A donor in a square quantum well in a strong magnetic field

A unit charge sits at the origin, and the electron is kept to 0 < z < 4 by hard walls, with no image forces. In effective atomic units the nonrelativistic electron has H = ½(p + A)² − 100 − 1/r, with A = 100(−y, x, 0), so B = 200, and the lowest Landau level is at 0. In the 3D continuum, enclose E, the second level with L_z = −1.

Bounds, including those on constants and percentages, are rounded outwards (lower ones down, upper ones up), as are the least and greatest depths. Gaps and percentages come from the printed numbers.

Since 1/r ≤ 1/z, one-dimensional hydrogen gives E ≥ −1/8. Binding is measured from the empty well's second level, (1/8)π² ≈ 1.2337006.

The Landau level n costs 200n. Let Vₙ(z) be the attraction's element between levels 0 and n. A unit charge at the origin has V₀ = 10·[(1 − 2ζ²)g + 2ζ]/2, with ζ = 10·|z| and g = √π exp(ζ²) erfc ζ. That peaks at ½√(100π) ≤ 8.87, where (Vₙ/V₀)² = 1/8, 3/64 and 25/1024 for n = 1, 2, 3, and falls as 1/|z| − 0.01/|z|³. On n ≥ 1, a computed matrix norm gives 1/r ≤ 0.73n√B, so the attraction and E use at most 0.73/√200 + 1.2338/200 ≤ 0.058 of those levels' cost. Completing the square on them puts E between the second levels of the 1D wells V₀ and
  W = V₀ + Y/0.942,  Y = Σ Vₙχₙ over all n ≥ 1.
Freezing z gives χₙ = Vₙ/(200n), and Schur's test allows the smoothed χₙ = (200n + ½p_z²)⁻¹Vₙ, taken on the whole line. The table's Y is summed from unrounded Vₙ.
z | axial attraction | V₀ | V₁ | V₂ | frozen Y | smoothed Y
0 | ∞ | 8.86 | 3.13 | 1.9 | 0.066 | 0.048
0.025 | 40.0 | 8.47 | 2.77 | 1.6 | 0.048 | 0.039
0.05 | 20.0 | 7.73 | 2.17 | 1.1 | 0.028 | 0.025
0.1 | 10.0 | 6.21 | 1.23 | 0.46 | 0.0082 | 0.0092
0.2 | 5.00 | 4.16 | 0.422 | 0.091 | 9.1e-4 | 0.0012
0.5 | 2.00 | 1.93 | 0.0480 | 0.0029 | 1.2e-5 | 1.3e-5
2 | 0.500 | 0.499 | 8.74e-4 | 4.0e-6 | 3.8e-9 | 3.8e-9

The nodes of u″ = −q²u, q² = 2(depth + ε), count the levels below ε. Take ε = 0.367 with the frozen W's greatest depth in each step, and ε = 0.538 with V₀'s least. Start from u(0) = 0, and carry q and u′/u unrounded.
z | greatest | q | final u′/u | least | q | final u′/u
0 to 0.15 | 8.94 | 4.31 | 5.71 | 5.02 | 3.33 | 6.10
0.15 to 0.23 | 5.04 | 3.29 | 3.29 | 3.74 | 2.93 | 3.61
0.23 to 0.31 | 3.76 | 2.87 | 2.06 | 2.94 | 2.64 | 2.35
0.31 to 0.4 | 2.96 | 2.58 | 1.22 | 2.36 | 2.41 | 1.50
0.4 to 0.47 | 2.37 | 2.34 | 0.769 | 2.03 | 2.27 | 1.03
0.47 to 0.57 | 2.05 | 2.20 | 0.257 | 1.7 | 2.12 | 0.521
0.57 to 0.68 | 1.71 | 2.04 | −0.202 | 1.43 | 1.98 | 0.0764
0.68 to 0.8 | 1.45 | 1.91 | −0.662 | 1.22 | 1.88 | −0.350
0.8 to 1 | 1.24 | 1.79 | −1.55 | 0.99 | 1.75 | −1.06
1 to 1.2 | 0.994 | 1.65 | −3.11 | 0.826 | 1.65 | −2.09
1.2 to 2 | 0.83 | 1.55 | 1.57 (after a node) | 0.498 | 1.44 | 2.35 (after a node)
2 to 2.4 | 0.501 | 1.32 | 0.477 | 0.415 | 1.38 | 0.732
2.4 to 2.7 | 0.417 | 1.25 | −0.0150 | 0.369 | 1.35 | 0.127
2.7 to 3.1 | 0.371 | 1.21 | −0.661 | 0.321 | 1.31 | −0.598
3.1 to 4 | 0.323 | 1.17 | −1220 | 0.249 | 1.25 | 443 (after a node)
With 1 and 2 nodes, 0.367 ≤ E ≤ 0.538.

With fine steps, and χ₁ to χ_N smoothed and used in the trial f(z)(|0⟩ + Σχₙ|n⟩):
N | lower | upper | gap/binding | seconds
0 | 0.46142 | 0.46153 | 0.014% | 0.1
1 | 0.461418 | 0.461500 | 0.011% | 0.1
3 | 0.461418 | 0.461498 | 0.010% | 0.1
Relative gaps use the electron's binding energy at the best upper bound, 0.7722026. The adiabatic approximation, which keeps V₀ alone, has its level between 0.461467 and 0.461525. So the fine steps account for a gap of at most 0.0076%, and that approximation misses at most 0.014% of the binding. The binding energy is overstated 1.76 times by 1/r ≤ 1/z.

The adiabatic state has ⟨V₀⟩ ≈ 0.759, ⟨z⟩ ≈ 2.1 and √⟨z²⟩ ≈ 2.37 (uncertified), and rms distance from the axis √(4/200) ≈ 0.141.

Varying the lower wall's z at fixed width:
lower wall's z | lower | upper
0 | 0.461418 | 0.461498
−0.5 | −0.05952 | −0.05940
−1 | −0.10319 | −0.10307
−1.5 | −0.06739 | −0.06725
−2 | −0.03497 | −0.03482